Temple and Schur bounds for Fe₄ as a square

All 4 sites are Fe³⁺ (s = 5/2). H = Σ J Sᵢ·Sⱼ over 4 bonds (model values, cm⁻¹):
J = 20 on 1–4
J = 15 on 3–4
J = 11 on 1–2
J = 9 on 2–3
Bound E(S), the lowest energy of total spin S, and find the ground state's spin.

Bounds are rounded outwards (lower ones down, upper ones up), and the squared elements w and the terms of Schur's sum are rounded up. Errors and differences come from the printed numbers.

With S(…) summing spins, H is H₀ = 11 S(1,3)·S(2,4) plus V = 9 S₁·S₄ − 2 S₂·S₃ + 4 S₃·S₄. If S(1,3) and S(2,4) have spins a and b, H₀ has Kambe's levels ε = −5.5 a(a+1) − 5.5 b(b+1) + 5.5 S(S+1). Piece by piece,
  4 S₄·S(1,3) ≥ −4×(5/2)×(5 + 1) = −60
  5 S₁·S₄ ≥ −5×(5/2)×(5/2 + 1) = −43.75
  −2 S₂·S₃ ≥ −2×(5/2)×(5/2) = −12.5
Pairs in several pieces get their full J: 5 + 4 = 9 on 1–4. So V ≥ −60 − 43.75 − 12.5 = −116.25.

By Weyl, a sector's nth level is at least its nth ε − 116.25; ρ is this bound for n = 2. Its first Kambe state has ⟨H⟩ = η ≥ E, where each bond of V adds J × projection factors × the dot product of the groups it joins. V's squared elements w to other states follow from 6j symbols, and only nonzero ones are listed. Temple gives E ≥ η − Σw/(ρ − η) if η < ρ. The Schur complement gives E ≥ L if L < ρ and Σ w/(ε − 116.25 − L) ≤ η − L.

S = 0, 6 multiplets: (a, b) = (5, 5) at ε = −330, (4, 4) at −220, (3, 3) at −132, (2, 2) at −66, …
  η = −330 + 9×(1/2)×(1/2)×(−30) − 2×(1/2)×(1/2)×(−30) + 4×(1/2)×(1/2)×(−30) = −412.5, and ρ = −336.25.
  To (4, 4) at −220: w = (9 − 2 − 4)²×275/144 < 17.19
  Temple: E ≥ −412.5 − 17.19/76.25 ≥ −412.726.
  Schur: L = −412.725 works, as 17.19/76.475 ≤ 0.2248 ≤ 0.225.

S = 1, 15 multiplets: (a, b) = (5, 5) at ε = −319, (4, 5) at −264, (5, 4) at −264, (4, 4) at −209, …
  η = −319 + 9×(1/2)×(1/2)×(−29) − 2×(1/2)×(1/2)×(−29) + 4×(1/2)×(1/2)×(−29) = −398.75, and ρ = −380.25.
  To (4, 5) at −264: w = (9 + 2 − 4)²×3/8 = 18.375
  To (5, 4) at −264: w = (9 + 2 + 4)²×3/8 = 84.375
  To (4, 4) at −209: w = (9 − 2 − 4)²×11/6 = 16.5
  Temple: E ≥ −398.75 − 119.25/18.5 ≥ −405.196.
  Schur: L = −403.4 works, as 18.375/23.15 + 84.375/23.15 + 16.5/78.15 ≤ 0.7938 + 3.6448 + 0.2112 = 4.6498 ≤ 4.65.

S = 2, 21 multiplets: (a, b) = (5, 5) at ε = −297, (4, 5) at −242, (5, 4) at −242, (3, 5) at −198, …
  η = −297 + 9×(1/2)×(1/2)×(−27) − 2×(1/2)×(1/2)×(−27) + 4×(1/2)×(1/2)×(−27) = −371.25, and ρ = −358.25.
  To (4, 5) at −242: w = (9 + 2 − 4)²×13/12 < 53.09
  To (5, 4) at −242: w = (9 + 2 + 4)²×13/12 = 243.75
  To (4, 4) at −187: w = (9 − 2 − 4)²×91/54 < 15.17
  Temple: E ≥ −371.25 − 312.01/13 ≥ −395.251.
  Schur: L = −383.293 works, as 53.09/25.043 + 243.75/25.043 + 15.17/80.043 ≤ 2.12 + 9.7333 + 0.1896 = 12.0429 ≤ 12.043.

Diagonalization certifies −412.625097 ≤ E(0) ≤ −412.625096. Errors from that upper end, relative to η − E ≈ −412.5 + 412.625096 = 0.125096, with Schur and Ritz keeping the lowest Kambe states exactly:
  Weyl: ≥ −446.25 (26879%)
  Temple: ≥ −412.726 (81%)
  1 state: ≥ −412.725 (80%), ≤ −412.5 (100%)
  2 states: ≥ −412.62521 (0.091%), ≤ −412.62488 (0.17%)
  3 states: ≥ −412.625097 (<0.01%), ≤ −412.625096 (<0.01%)
Second-order perturbation theory, −412.5 − 17.19/110 ≈ −412.656, is too low by 25% of η − E.

For other spins Weyl gives E(3) ≥ −380.25 from (5, 5), E(4) ≥ −336.25 from (5, 5), E(5) ≥ −281.25 from (5, 5), and no less for the rest. So S = 0 is lowest, by between −403.4 + 412.625096 = 9.225096 and −398.75 + 412.625097 = 13.875097 cm⁻¹.